Landau levels with both Rashba and Dresselhaus coupling

An electron in the continuum plane has H = ½π² + 0.4(σ_xπ_y − σ_yπ_x) + 0.8(σ_xπ_x − σ_yπ_y) − 0.05σ_z, with π = p + 0.25(−y, x) for a field B = 0.5, Pauli matrices σ and ħ = m = e = 1. With n the Landau index, the parity (−1)ⁿσ_z is conserved. Enclose E, the second Landau level of parity −1.

Bounds, including intermediate ones, are rounded outwards (lower ones down, upper ones up). Relative gaps and percentages come from the printed numbers.

The state (n, σ_z) has energy ½(n + ½) − 0.05σ_z. The Rashba term joins (n, ↑) to (n + 1, ↓), with the squared element 2·0.5·0.4²(n + 1) = 0.16(n + 1). The Dresselhaus term joins (n, ↓) to (n + 1, ↑), with 0.64(n + 1). The sector is a chain with energies aᵢ and bonds bᵢ from i to i + 1:
i | n, spin | aᵢ | bᵢ²
0 | 0, ↓ | 0.3 | 0.64
1 | 1, ↑ | 0.7 | 0.32
2 | 2, ↓ | 1.3 | 1.92
3 | 3, ↑ | 1.7 | 0.64
4 | 4, ↓ | 2.3 | 3.2
5 | 5, ↑ | 2.7 | 0.96
6 | 6, ↓ | 3.3 | 4.48
7 | 7, ↑ | 3.7 | 1.28
8 | 8, ↓ | 4.3 | 5.76
9 | 9, ↑ | 4.7 | 1.6
10 | 10, ↓ | 5.3 | 7.04
11 | 11, ↑ | 5.7 | 1.92
12 | 12, ↓ | 6.3 | 8.32
13 | 13, ↑ | 6.7 | 2.24

Cutting the chain gives upper bounds. For lower bounds, Cauchy–Schwarz trades each bond b of the tail for shifts −w and −b²/w of its two sites. If the tail then stays above ε, there are at most as many levels below ε as negative pivots dᵢ = aᵢ − ε − bᵢ²/dᵢ₊₁.

Keep 6 sites, with w alternating between 0.5 and 1.4 from b₅ on. Site 6 becomes 3.3 − 1.4 − 0.96/0.5 ≥ −0.020, and site 7 becomes 3.7 − 0.5 − 4.48/1.4 ≥ 0.000. Every two sites these rise by 0.36 and 0.086. At ε = −0.076:
  d₅ = 2.776 − 0.5 ≈ 2.276
  d₄ = 2.376 − 3.2/2.276 ≈ 0.970
  d₃ = 1.776 − 0.64/0.970 ≈ 1.1162
  d₂ = 1.376 − 1.92/1.1162 ≈ −0.344
  d₁ = 0.776 + 0.32/0.344 ≈ 1.706
  d₀ = 0.376 − 0.64/1.706 ≈ 0.00085
With one negative pivot, E ≥ −0.076. The plain cut at ε = −0.037 has
  d₅ = 2.737
  d₄ = 2.337 − 3.2/2.737 ≈ 1.16784
  d₃ = 1.737 − 0.64/1.16784 ≈ 1.18898
  d₂ = 1.337 − 1.92/1.18898 ≈ −0.27783
  d₁ = 0.737 + 0.32/0.27783 ≈ 1.8888
  d₀ = 0.337 − 0.64/1.8888 ≈ −0.0018
With two negative pivots, E ≤ −0.037.

Keep 12 sites, with w alternating between 0.39 and 1.4 from b₁₁ on. Site 12 becomes 6.3 − 1.4 − 1.92/0.39 ≥ −0.0230770, and site 13 becomes 6.7 − 0.39 − 8.32/1.4 ≥ 0.3671428. Every two sites these rise by 0.18 and 0.086. At ε = −0.0728639:
  d₁₁ = 5.7728639 − 0.39 ≈ 5.3828639
  d₁₀ = 5.3728639 − 7.04/5.3828639 ≈ 4.065009915
  d₉ = 4.7728639 − 1.6/4.065009915 ≈ 4.379260924
  d₈ = 4.3728639 − 5.76/4.379260924 ≈ 3.057573466
  d₇ = 3.7728639 − 1.28/3.057573466 ≈ 3.354231277
  d₆ = 3.3728639 − 4.48/3.354231277 ≈ 2.037237454
  d₅ = 2.7728639 − 0.96/2.037237454 ≈ 2.30163754
  d₄ = 2.3728639 − 3.2/2.30163754 ≈ 0.98254942
  d₃ = 1.7728639 − 0.64/0.98254942 ≈ 1.12149717
  d₂ = 1.3728639 − 1.92/1.12149717 ≈ −0.33913329
  d₁ = 0.7728639 + 0.32/0.33913329 ≈ 1.7164457
  d₀ = 0.3728639 − 0.64/1.7164457 ≈ 0.00000037
With one negative pivot, E ≥ −0.0728639. The plain cut at ε = −0.0728607 has
  d₁₁ = 5.7728607
  d₁₀ = 5.3728607 − 7.04/5.7728607 ≈ 4.1533613
  d₉ = 4.7728607 − 1.6/4.1533613 ≈ 4.38763055
  d₈ = 4.3728607 − 5.76/4.38763055 ≈ 3.0600792
  d₇ = 3.7728607 − 1.28/3.0600792 ≈ 3.3545709
  d₆ = 3.3728607 − 4.48/3.3545709 ≈ 2.0373695
  d₅ = 2.7728607 − 0.96/2.0373695 ≈ 2.3016649
  d₄ = 2.3728607 − 3.2/2.3016649 ≈ 0.9825627
  d₃ = 1.7728607 − 0.64/0.9825627 ≈ 1.1215028
  d₂ = 1.3728607 − 1.92/1.1215028 ≈ −0.3391279
  d₁ = 0.7728607 + 0.32/0.3391279 ≈ 1.7164575
  d₀ = 0.3728607 − 0.64/1.7164575 ≈ −0.00000027
With two negative pivots, E ≤ −0.0728607.

In exact arithmetic, with gaps relative to the cyclotron energy 0.5:
sites | first w | lower | upper | relative gap | seconds
2 | 0.69 | −0.5 | 1.4 | 3.8 | 0.03
3 | 1.6 | −0.4 | 1.0 | 2.8 | 0.04
4 | 0.78 | −0.13 | 0.15 | 0.56 | 0.03
5 | 1.4 | −0.08 | 0.06 | 0.28 | 0.04
6 | 0.5 | −0.076 | −0.037 | 0.078 | 0.04
8 | 0.44 | −0.0731 | −0.0698 | 0.0066 | 0.04
10 | 0.41 | −0.07287 | −0.07273 | 2.8e-4 | 0.04
12 | 0.39 | −0.0728639 | −0.0728607 | 6.4e-6 | 0.04
15 | 1.3 | −0.0728637042 | −0.0728636959 | 1.7e-8 | 0.04

The eigenstate's weights on sites 0 to 11 are about 0.2597, 0.0564, 0.1569, 0.2396, 0.1588, 0.0959, 0.0222, 0.0088, 0.0012, 3.6e-4, 3.5e-5 and 8.5e-6 (uncertified). They give ⟨σ_z⟩ ≈ −0.198. Second-order perturbation theory from site 1 gives 0.7 + 0.64/0.4 − 0.32/0.6 ≈ 1.767, which is above the best upper bound by 368% of 0.5.

The first three levels of each parity:
parity | level | lower | upper
+1 | 1 | −0.46623 | −0.46622
+1 | 2 | 0.04951 | 0.04952
+1 | 3 | 0.38536 | 0.38537
−1 | 1 | −0.51020 | −0.51019
−1 | 2 | −0.07287 | −0.07286
−1 | 3 | 0.47311 | 0.47312
The ground level has parity −1, and the first gap lies between 0.04396 and 0.04398, against 0.1 without spin–orbit coupling.